A particle in a polyiamond of 35 triangles

·· ▼A ▲B ▼C ▲D ▼E ▲F ·· ··
▼G ▲H ▼I ▲J ▼K ▲L ▼M ▲N ▼O
▲P ▼Q ▲R ▼S ▲T ▼U ▲V ▼W ▲X
▼Y ▲Z ▼a ▲b ▼c ▲d ▼e ▲f ▼g
·· ·· ·· ▼h ·· ▼i ·· ·· ··

These equilateral triangles of side 1 are joined along their common edges. Bound the lowest eigenvalue λ₁ of the continuum −∇² with hard walls. How fast do the bounds converge?

Bounds are rounded outwards (lower ones down, upper ones up), and the tabulated levels μ are rounded down. Gaps and errors come from the printed numbers.

The area is 35√3/4, so Faber–Krahn gives λ₁ ≥ 1.198. Along the three lattice directions, chord lengths ℓ are at most (5, 5, 4) in I, J, S, T, c and d; (5, 4, 4) in H, K, L, M, N, Q, R, U, V, W, a, b and e; (5, 4, 3) in B. Each chord costs at least π²/ℓ², |∇ψ|² is 2/3 of the three squared derivatives' sum, and no triangle, listed or not, has a smaller Σ1/ℓ² than the first, so λ₁ ≥ (2π²/3)(1/25 + 1/25 + 1/16) ≥ 0.9376.

Crouzeix–Raviart functions are linear on each triangle and match only at edge midpoints. Their lowest level μ obeys μu = 16u − 4s, where s sums u over the other edges of an edge's two triangles. By Collatz–Wielandt, the largest s/u for any positive u on the 43 inner edges bounds μ from below:

edge | u | s | s/u ≤
AB | 20 | 27 + 47 = 74 | 3.700
BC | 27 | 20 + 47 + 32 = 99 | 3.667
BI | 47 | 20 + 27 + 53 + 74 = 174 | 3.703
CD | 32 | 27 + 30 + 61 = 118 | 3.688
DE | 30 | 32 + 61 + 18 = 111 | 3.700
DK | 61 | 32 + 30 + 83 + 81 = 226 | 3.705
EF | 18 | 30 + 36 = 66 | 3.667
FM | 36 | 18 + 68 + 47 = 133 | 3.695
GH | 27 | 53 + 47 = 100 | 3.704
HI | 53 | 47 + 27 + 47 + 74 = 195 | 3.680
HQ | 47 | 27 + 53 + 33 + 61 = 174 | 3.703
IJ | 74 | 47 + 53 + 83 + 91 = 274 | 3.703
JK | 83 | 61 + 74 + 91 + 81 = 307 | 3.699
JS | 91 | 74 + 83 + 84 + 96 = 337 | 3.704
KL | 81 | 61 + 83 + 68 + 88 = 300 | 3.704
LM | 68 | 36 + 81 + 88 + 47 = 252 | 3.706
LU | 88 | 81 + 68 + 95 + 82 = 326 | 3.705
MN | 47 | 36 + 68 + 25 + 44 = 173 | 3.681
NO | 25 | 47 + 44 = 91 | 3.640
NW | 44 | 47 + 25 + 59 + 31 = 162 | 3.682
PQ | 33 | 47 + 13 + 61 = 121 | 3.667
PY | 13 | 33 + 13 = 46 | 3.539
QR | 61 | 47 + 33 + 84 + 62 = 226 | 3.705
RS | 84 | 91 + 61 + 62 + 96 = 310 | 3.691
Ra | 62 | 61 + 84 + 34 + 51 = 230 | 3.710
ST | 96 | 91 + 84 + 95 + 85 = 355 | 3.698
TU | 95 | 88 + 96 + 85 + 82 = 351 | 3.695
Tc | 85 | 96 + 95 + 62 + 62 = 315 | 3.706
UV | 82 | 88 + 95 + 59 + 61 = 303 | 3.696
VW | 59 | 44 + 82 + 61 + 31 = 218 | 3.695
Ve | 61 | 82 + 59 + 51 + 34 = 226 | 3.705
WX | 31 | 44 + 59 + 12 = 115 | 3.710
Xg | 12 | 31 + 13 = 44 | 3.667
YZ | 13 | 13 + 34 = 47 | 3.616
Za | 34 | 62 + 13 + 51 = 126 | 3.706
ab | 51 | 62 + 34 + 62 + 31 = 189 | 3.706
bc | 62 | 85 + 51 + 31 + 62 = 229 | 3.694
bh | 31 | 51 + 62 = 113 | 3.646
cd | 62 | 85 + 62 + 51 + 31 = 229 | 3.694
de | 51 | 61 + 62 + 31 + 34 = 188 | 3.687
di | 31 | 62 + 51 = 113 | 3.646
ef | 34 | 61 + 51 + 13 = 125 | 3.677
fg | 13 | 12 + 34 = 46 | 3.539

So μ ≥ 16 − 4×115/31 = 36/31, from Ra and WX. Liu's bound 1/λ₁ ≤ 1/μ + (0.1893h)² allows for what such functions miss on triangles of side h. With h = 1 it gives λ₁ ≥ 1.114. From above, take a continuous piecewise linear ψ with these values on the lattice with h = 1/2, where dots lie on the wall:

     ·   ·   ·   ·   ·   ·   ·
       ·   2   5   6   6   4   ·
 ·   ·   ·   7  11  12  11   7   ·   ·   ·
   ·   3   8  14  16  16  13   8   3   ·
     ·   7  13  18  19  17  13   7   ·
   ·   5  11  15  18  18  15  11   5   ·
 ·   3   7  11  14  15  14  11   7   3   ·
   ·   3   5   8   9   9   8   5   3   ·
     ·   ·   ·   3   ·   3   ·   ·   ·
               ·   ·   ·   ·
                 ·       ·

With Σψ² = 5775 and Σψψ′ = 15768 over neighbouring pairs, λ₁ ≤ 32(17325 − 15768)/(17325 + 15768) ≤ 1.506. On finer meshes, the same two methods give:

h | edges | μ | lower | upper | gap/upper | time
1/2 | 191 | 1.33184 | 1.3161 | 1.4964 | 12% | 9 ms
1/4 | 802 | 1.375589 | 1.37136 | 1.43509 | 4.4% | 20 ms
1/8 | 3284 | 1.39206 | 1.39097 | 1.41452 | 1.7% | 50 ms
1/16 | 13288 | 1.398415 | 1.398141 | 1.407168 | 0.64% | 0.5 s (also bounding λ₂ to λ₅)

Given λ₂ ≥ 3.18 from the last mesh, Lehmann–Goerisch with 3133 quartic functions narrows this to 1.402611 ≤ λ₁ ≤ 1.402646.

Against λ₁ ≈ 1.402629, halving h divides the lower bound's error by 2.77, 2.68 and 2.60 in turn, and the upper bound's by 2.89, 2.73 and 2.62. The widest corners are 300°, where ψ grows as r^(3/5), so the factor should tend to 2^(6/5) = 2.30 rather than 4.